A local energy with a node for a well between two plateaus

(a) A particle on the line has H = −d²/dx² + V with V = 20 tanh⁴x − (1/2) tanh²x + 2 tanh x (ħ²/2m = 1). E₀ < E₁ < … are its levels. Bound the excited level E₁.
(b) As in (a), with V = 20 tanh⁴x − 2 tanh²x + 2 tanh x.
(c) As in (a), with V = 20 tanh⁴x − 9 tanh²x + 2 tanh x.

Bounds are rounded outwards (lower ones down, upper ones up). Gaps and percentages come from the rounded numbers as printed.

(a) Put t = tanh x ∈ (−1, 1), so that t′ = 1 − t² and V = 20t⁴ − t²/2 + 2t, which tends to 35/2 on the left and 43/2 on the right.

Let ξ = P exp(−∫W dx) have one node. States that vanish at ξ's node form a subspace of codimension one, on which Barta's argument works on each side, so E₁ ≥ inf U with U = Hξ/ξ = V + W′ − W² + (2WP′ − P″)/P. W is chosen to cancel the pole, and primes mean d/dx.

Take P = t + 1/8 and W = 5t/2 + 7/16. Then
  2WP′ − P″ = −7t³ − 7t²/8 + 7t + 7/8 = (7 − 7t²)(t + 1/8)
  V + W′ − W² = 20t⁴ − 37t²/4 − 3t/16 + 591/256
  U = 20t⁴ − 65t²/4 − 3t/16 + 2383/256
  U − 29/5 = 20t⁴ − 65t²/4 − 3t/16 + 4491/1280 = 20(t² − 5/12)² + (5/12)(t − 9/40)² + 11/720 ≥ 0
so E₁ ≥ 29/5 = 5.8.

Upper bound. The eigenvalues of H on any two-dimensional subspace, its Ritz values, lie above E₀ and E₁ in turn. Take φ = e^(−x/4) (sech x)^(5/2) and the orthogonal χ = (t + 1/10)φ. Matrix elements are taken as (g, Hh) = ∫(g′h′ + Vgh). Averaging over the normalized φ², (n + 5)⟨tⁿ⁺¹⟩ = n⟨tⁿ⁻¹⟩ − (1/2)⟨tⁿ⟩, so ⟨t⟩ = −1/10, ⟨t²⟩ = 7/40, ⟨t³⟩ = −23/560, ⟨t⁴⟩ = 611/8960, ⟨t⁵⟩ = −79/3584 and ⟨t⁶⟩ = 2523/71680. Then
  (φ, Hφ) = ⟨20t⁴ + 23t²/4 + 13t/4 + 1/16⟩ = 611/448 + 161/160 − 13/40 + 1/16 = 4721/2240
  (φ, Hχ) = ⟨20t⁵ + 2t⁴ + 33t³/4 + 163t²/40 − 169t/80 − 39/160⟩ = −395/896 + 611/4480 − 759/2240 + 1141/1600 + 169/800 − 39/160 = 209/5600
  (χ, Hχ) = ⟨20t⁶ + 4t⁵ + 239t⁴/20 + 27t³/5 − 309t²/50 − 191t/200 + 1521/1600⟩ = 2523/3584 − 79/896 + 146029/179200 − 621/2800 − 2163/2000 + 191/2000 + 1521/1600 = 1051479/896000
  ‖χ‖² = ⟨t² + t/5 + 1/100⟩ = 7/40 − 1/50 + 1/100 = 33/200
The Ritz values solve (E − 4721/2240)(E − 31863/4480) = 3971/470400, so E₀ ≤ 8261/1792 − √((3203/1280)² + 3971/470400) < 2.11 and E₁ ≤ 8261/1792 + √((3203/1280)² + 3971/470400) < 7.12.

So 5.80 ≤ E₁ ≤ 7.12, a gap of 26% of the spacing E₁ − E₀ (5.02). Numerically (uncertified) E₁ ≈ 7.046. On the same scale the lower bound misses it by 25%, and the upper by 1.5%.

(b) Put t = tanh x ∈ (−1, 1), so that t′ = 1 − t² and V = 20t⁴ − 2t² + 2t, which tends to 16 on the left and 20 on the right.

Take P = t + 1/6 and W = 2t + 1/2. Then
  2WP′ − P″ = −6t³ − t² + 6t + 1 = (6 − 6t²)(t + 1/6)
  V + W′ − W² = 20t⁴ − 8t² + 7/4
  U = 20t⁴ − 14t² + 31/4
  U − 53/10 = 20t⁴ − 14t² + 49/20 = 20(t² − 7/20)² ≥ 0
so E₁ ≥ 53/10 = 5.3.

Upper bound. Take φ = e^(−x/3) (sech x)^(8/3) and the orthogonal χ = (t + 1/8)φ. Averaging over the normalized φ², (n + 16/3)⟨tⁿ⁺¹⟩ = n⟨tⁿ⁻¹⟩ − (2/3)⟨tⁿ⟩, so ⟨t⟩ = −1/8, ⟨t²⟩ = 13/76, ⟨t³⟩ = −83/1672, ⟨t⁴⟩ = 137/2090, ⟨t⁵⟩ = −217/8360 and ⟨t⁶⟩ = 4327/129580. Then
  (φ, Hφ) = ⟨20t⁴ + 46t²/9 + 34t/9 + 1/9⟩ = 274/209 + 299/342 − 17/36 + 1/9 = 1525/836
  (φ, Hχ) = ⟨20t⁵ + 5t⁴/2 + 70t³/9 + 19t²/4 − 25t/12 − 23/72⟩ = −217/418 + 137/836 − 2905/7524 + 13/16 + 25/96 − 23/72 = 81/6688
  (χ, Hχ) = ⟨20t⁶ + 5t⁵ + 1693t⁴/144 + 115t³/18 − 587t²/96 − 359t/288 + 529/576⟩ = 4327/6479 − 217/1672 + 231941/300960 − 9545/30096 − 7631/7296 + 359/2304 + 529/576 = 8458047/8293120
  ‖χ‖² = ⟨t² + t/4 + 1/64⟩ = 13/76 − 1/32 + 1/64 = 189/1216
The Ritz values solve (E − 1525/836)(E − 313261/47740) = 243/257488, so E₀ ≤ 950823/226765 − √((2148667/907060)² + 243/257488) < 1.824 and E₁ ≤ 950823/226765 + √((2148667/907060)² + 243/257488) < 6.563.

So 5.300 ≤ E₁ ≤ 6.563, a gap of 27% of the spacing E₁ − E₀ (4.72). Numerically (uncertified) E₁ ≈ 6.4939. On the same scale the lower bound misses it by 25%, and the upper by 1.5%.

(c) Put t = tanh x ∈ (−1, 1), so that t′ = 1 − t² and V = 20t⁴ − 9t² + 2t, which tends to 9 on the left and 13 on the right.

Take P = t + 1/2 and W = 2t³ + 3/4. Then
  2WP′ − P″ = −4t⁵ + 2t³ − 3t²/2 + 2t + 3/2 = (−4t⁴ + 2t³ + t² − 2t + 3)(t + 1/2)
  V + W′ − W² = −4t⁶ + 14t⁴ − 3t³ − 3t² + 2t − 9/16
  U = −4t⁶ + 10t⁴ − t³ − 2t² + 39/16
  U − 13/6 = −4t⁶ + 10t⁴ − t³ − 2t² + 13/48 = (t + 1/3)²[(t − 1/3)²[4(t + 1)(1 − t) + 28/9] + 2(t − 7/12)² + 7/216] + (1/4)(t − 35/81)² + 5999/104976 ≥ 0
so E₁ ≥ 13/6 > 2.16.

Take P = t + 1/4 and W = 2t³ + 13t/20 + 71/160. Then
  2WP′ − P″ = −4t⁵ + 7t³/10 − 71t²/80 + 33t/10 + 71/80 = (−4t⁴ + t³ + 9t²/20 − t + 71/20)(t + 1/4)
  V + W′ − W² = −4t⁶ + 57t⁴/5 − 71t³/40 − 1629t²/400 + 2277t/1600 + 11599/25600
  U = −4t⁶ + 37t⁴/5 − 31t³/40 − 1449t²/400 + 677t/1600 + 102479/25600
  U − 101/30 = (t + 11/20)²[(1 − t)[(t − 3/5)²(4t + 22/5) + (499/1000 − 33t/100)] + 67/4000] + (1/64)(t + 3/20)² + (49t/200000 + 67/75000) ≥ 0
so E₁ ≥ 101/30 > 3.36.

Upper bound. Take φ = e^(−x/3) sech²x and the orthogonal χ = (t + 1/6)φ. Averaging over the normalized φ², (n + 4)⟨tⁿ⁺¹⟩ = n⟨tⁿ⁻¹⟩ − (2/3)⟨tⁿ⟩, so ⟨t⟩ = −1/6, ⟨t²⟩ = 2/9, ⟨t³⟩ = −13/162, ⟨t⁴⟩ = 25/243, ⟨t⁵⟩ = −71/1458 and ⟨t⁶⟩ = 1196/19683. Then
  (φ, Hφ) = ⟨20t⁴ − 5t² + 10t/3 + 1/9⟩ = 500/243 − 10/9 − 5/9 + 1/9 = 122/243
  (φ, Hχ) = ⟨20t⁵ + 10t⁴/3 − 3t³ + 17t²/6 − 4t/3 − 17/54⟩ = −710/729 + 250/729 + 13/54 + 17/27 + 2/9 − 17/54 = 107/729
  (χ, Hχ) = ⟨20t⁶ + 20t⁵/3 + 5t⁴/9 + 3t³ − 173t²/36 − 65t/54 + 289/324⟩ = 23920/19683 − 710/2187 + 125/2187 − 13/54 − 173/162 + 65/324 + 289/324 = 28805/39366
  ‖χ‖² = ⟨t² + t/3 + 1/36⟩ = 2/9 − 1/18 + 1/36 = 7/36
The Ritz values solve (E − 122/243)(E − 8230/2187) = 45796/413343, so E₀ ≤ 4664/2187 − √((3566/2187)² + 45796/413343) < 0.47 and E₁ ≤ 4664/2187 + √((3566/2187)² + 45796/413343) < 3.80.

So 3.36 ≤ E₁ ≤ 3.80, a gap of 13% of the spacing E₁ − E₀ (3.32). Numerically (uncertified) E₁ ≈ 3.688. On the same scale the lower bounds 2.16 and 3.36 miss it by 46% and 9.9%, and the upper by 3.4%.